Extinction rate of a population with infection, one-way infection and drift

Each site of an infinite chain is empty (0) or holds a particle (1). Strings of adjacent sites change as follows:
1 → 0 at rate 1
10 → 11 and 01 → 11 at rate 0.25 each
10 → 11 at rate 0.25
01 → 10 at rate 0.5
Bound the gap α above the empty state: the supremum of the rates at which the mean particle number decays exponentially from every finite start.

Bounds are rounded outwards (lower ones down, upper ones up). Percentages come from the printed bounds.

Let [w] count the occurrences of a pattern w, with * for any site, and let a prime denote the expected rate of change. Empty sites can be eliminated, as in [10] = [1] − [11]. Then
[1]′ = −0.25[1] − 0.75[11]
[11]′ = 0.75[1] − 3.25[11] + 1.25[1*1] − 0.75[111]
[1*1]′ = 1.25[11] − 3[1*1] − 0.75[111] + 1.25[1**1] − 0.75[1*11]
[111]′ = 0.75[11] + 0.75[1*1] − 5[111] + 0.5[1*11] + 0.75[11*1] − 0.75[1111]

Lower bounds. These equations need not close. It is enough to find a combination F, at least a multiple of the particle number, with F′ ≤ −γF in every finite configuration; then α ≥ γ.
- F = [1] has F′ = −0.25[1] − 0.75[11]. On the configurations 1, 11, 101, 111, 1001, 1011, 1101, 1111, −F′/F is 0.25, 0.63, 0.25, 0.75, 0.25, 0.50, 0.50, 0.81. In general −F′ − 0.25F = 0.75[11] ≥ 0, so α ≥ 0.25.
- F = 15[1] − 4[11] = 11[1] + 4[01] has F′ = −6.75[1] + 1.75[11] − 5[1*1] + 3[111]. On the configurations 1, 11, 101, 111, 1001, 1011, 1101, 1111, −F′/F is 0.45, 0.45, 0.62, 0.51, 0.45, 0.57, 0.57, 0.54. In general −F′ − 0.45F = 0.05[11] + 5[101] + 2[111] ≥ 0, so α ≥ 0.45.
- F = 50[1] − 16[11] − 7[1*1] + 4[111] = 31[1] + 12[01] + 7[001] + 3[011] has F′ = −24.5[1] + 8.75[11] + 4[1*1] − 2.75[111] − 8.75[1**1] + 7.25[1*11] + 3[11*1] − 3[1111]. On the configurations 1, 11, 101, 111, 1001, 1011, 1101, 1111, −F′/F is 0.49, 0.48, 0.48, 0.48, 0.58, 0.49, 0.52, 0.48. In general −F′ − 0.47F = 0.205[1] + 0.085[01] + 0.71[0010] + 0.275[0110] + 8.75[1001] + 0.79[1011] + 5.75[1101] + 1.225[1111] ≥ 0, so α ≥ 0.47.

Upper bounds. Ending the process once its particles span more than 3 sites only speeds the decay. The shapes 1, 11, 101, 111 then have the generator G = [[−1.75,0.75,0,0], [2,−3.25,0.5,0.75], [2,0.5,−4.5,0.75], [0,2,1,−4.25]]. The vector f = (17, 22, 15, 17) has −Gf = (13.25, 17.25, 9.75, 13.25) ≤ 0.785f, so α ≤ 0.785. Widths 2, 4, 6, 9, 12 with f optimized give 1.07, 0.642, 0.538, 0.4997, 0.4931 (the last in 4 s).

An F with F′ ≥ −γF likewise gives α ≤ γ. Linear programs over the patterns up to each length, verified in integers, give:
length | α ≥ | α ≤ | seconds
1 | 0.250 | 1.00 | 0.2
2 | 0.450 | 0.706 | 0.2
3 | 0.4832 | 0.587 | 0.2
4 | 0.4895 | 0.539 | 0.2
5 | 0.4910 | 0.517 | 0.3
6 | 0.4914 | 0.505 | 0.4
8 | 0.4915 | 0.4956 | 5

So 0.4915 ≤ α ≤ 0.4931, a width of 0.32% of the upper bound. Counts of single sites reach 51% of the upper bound.